Bounds on the spin states of a linear trimer of e_g ions with four electrons

The cluster has six orbitals and four electrons, with model parameters in eV:
- ions A, B and C: orbitals z² and x²−y² at ε = 0; U = 2.5, J = 0.5
Each atom has Σ εᵢnᵢ + U Σ nᵢ↑nᵢ↓, plus Kanamori's (U − 5J/2)nᵢnⱼ − 2J Sᵢ·Sⱼ + J(c†ᵢ↑c†ᵢ↓cⱼ↓cⱼ↑ + h.c.) for each pair of its orbitals. The hopping −t Σσ (c†ᵢσ cⱼσ + h.c.) has t = 0.8 for A(z²)–B(z²) and B(z²)–C(z²); t = 0.4 for A(x²−y²)–B(x²−y²) and B(x²−y²)–C(x²−y²).

E(S) is this finite model's lowest energy with total spin S, measured from 1 eV, the rounded minimum without hopping. Which spin is lowest, and how much of the Hilbert space does a proof need?

Bounds are rounded outwards (lower ones down, upper ones up). Unless stated otherwise, differences and percentages come from the printed numbers.

Write n(s) for an atom with n electrons and spin s. The atomic multiplets used below are
- A, B and C: 0(0) at 0; 1(1/2) at 0; 2(1) at 1; 2(0) at 2 and 3; 3(1/2) at 5

Sort the states of spin S into classes by the multiplet on each atom, merging classes that differ by a symmetry of the bond pattern. If a state's parts have lengths xₖ, then ⟨H⟩ ≥ Σ fₖxₖ² − 2Σ τₖₗxₖxₗ, where fₖ is class k's atomic energy and τₖₗ, for l < k, is the norm of the hopping between two classes. So this comparison matrix's lowest eigenvalue bounds E(S) from below. H also conserves the parity of the electron count in each of {A(z²), B(z²), C(z²)} and {A(x²−y²), B(x²−y²), C(x²−y²)}, so each parity sector can have its own matrix, and E(S) is at least the least of their bounds. Numerically a lowest state lies in (even, even) for S = 0, 1 and 2. There the matrix has 20 classes for S = 0, 14 classes for S = 1 and four classes for S = 2, of which the table lists the main ones.

class | A B C | f | τ to earlier rows, S = 0 | τ to earlier rows, S = 1 | τ to earlier rows, S = 2 | x² at the bound, S = 0 | true weight
1 | 1(1/2) 2(1) 1(1/2) | 0 | – | – | – | 0.165 | 0.168
2 | 2(1) 1(1/2) 1(1/2) | 0 | 0.447 to 1 | 0.835 to 1 | 0.894 to 1 | 0.282 | 0.407
3 | 1(1/2) 2(0) 1(1/2) | 1 | 1.10 to 2 | 1.10 to 2 | no such state | 0.117 | 0.096
4 | 2(0) 1(1/2) 1(1/2) | 1 | 1.10 to 1, 0.849 to 3 | 0.894 to 1, 0.849 to 3 | no such state | 0.135 | 0.065
5 | 2(1) 0(0) 2(1) | 1 | 1.26 to 2 | 1.26 to 2 | 1.26 to 2 | 0.035 | 0.068
6 | 2(1) 2(1) 0(0) | 1 | 0.894 to 2 | 0.894 to 2 | 0.894 to 2 | 0.052 | 0.071
7 | 1(1/2) 2(0) 1(1/2) | 2 | 0.980 to 2, 0.632 to 4 | 0.980 to 2, 0.632 to 4 | no such state | 0.053 | 0.033
8 | 2(0) 1(1/2) 1(1/2) | 2 | 0.775 to 1, 0.632 to 3, 0.566 to 7 | 0.705 to 1, 0.632 to 3, 0.566 to 7 | no such state | 0.044 | 0.017
9 | 2(1) 0(0) 2(0) | 2 | no such state | 0.894 to 2, 0.894 to 4 | no such state | – | –
10 | 2(1) 2(0) 0(0) | 2 | no such state | 0.894 to 2 | no such state | – | –
11 | 2(0) 2(0) 0(0) | 3 | 0.894 to 4 | no such state | no such state | 0.011 | 0.007
12 | 1(1/2) 3(1/2) 0(0) | 4 | 1.10 to 1, 0.894 to 3, 1.10 to 6, 0.800 to 7, 0.849 to 11 | 0.997 to 1, 0.894 to 3, 0.894 to 6, 0.800 to 7, 0.632 to 10 | no such state | 0.049 | 0.040
13 | 3(1/2) 0(0) 1(1/2) | 4 | 0.980 to 2, 0.632 to 4, 0.566 to 8 | 0.980 to 2, 0.632 to 4, 0.566 to 8 | no such state | 0.021 | 0.016
14 | 3(1/2) 1(1/2) 0(0) | 4 | 1.10 to 6, 0.849 to 11, 0.800 to 13 | 0.894 to 6, 0.632 to 10, 0.800 to 13 | no such state | 0.008 | 0.006
the rest | … | … | … | … | … | 0.028 | 0.006

With their entries unrounded, the whole matrices' lowest eigenvalues are at least −2.572, −2.760 and −1.497. Next, keep all states below a cut in f. Alone they give an upper bound. Keeping their coupling to the rest, whose own block is replaced by floors from its comparison matrix, gives a lower bound. For S = 0 the cuts keep 12, 51 and 102 of 105 states. The last row is a verified diagonalization, and the others took 0.3 s in all.

method | E(0) | E(1) | E(2)
classes by charge alone | ≥ −2.820 | ≥ −2.640 | ≥ −1.668
classes by multiplet | ≥ −2.721 | ≥ −3.051 | ≥ −1.668
classes by multiplet and parity | ≥ −2.572 | ≥ −2.760 | ≥ −1.497
cut at 1 eV | [−2.572, −0.565] | [−2.582, −0.979] | [−1.411, −1.131]
cut at 3 eV | [−2.187, −1.688] | [−1.888, −1.642] | [−1.411, −1.410]
cut at 6 eV | [−2.034, −2.024] | [−1.882, −1.881] | [−1.411, −1.410]
all states | [−2.0332, −2.0331] | [−1.8819, −1.8818] | [−1.4106, −1.4105]

For S = 0 the multiplet bound in the sector shown misses the last row's upper end by 0.5389 eV, or 27% of |E(0)|, which measures the gain from hopping. Making the true state's couplings between classes all negative accounts for 7% of the unrounded slack; that part is interference around loops of classes. Finer classes needn't help: for S = 1, splitting the charge classes by multiplet lowers the bound. The ground state is a singlet, and the triplet is 151.2 to 151.4 meV higher. Given its upper bound, the rows down to the cut at 3 eV already exclude the other spins shown. Comparing the bounds by multiplet and parity with each other would wrongly favour S = 1.

With every hopping scaled, the bound by multiplet and parity and a numerical eigenvector give these brackets.

factor | E(0) | E(1) | E(2) | width/|E(0)|
0.25 | [−0.316, −0.272] | [−0.412, −0.284] | [−0.2893, −0.2828] | 16%
0.5 | [−0.936, −0.771] | [−1.100, −0.734] | [−0.663, −0.625] | 21%
1.5 | [−4.430, −3.458] | [−4.546, −3.158] | [−2.366, −2.232] | 28%
2 | [−6.382, −4.970] | [−6.380, −4.489] | [−3.247, −3.066] | 28%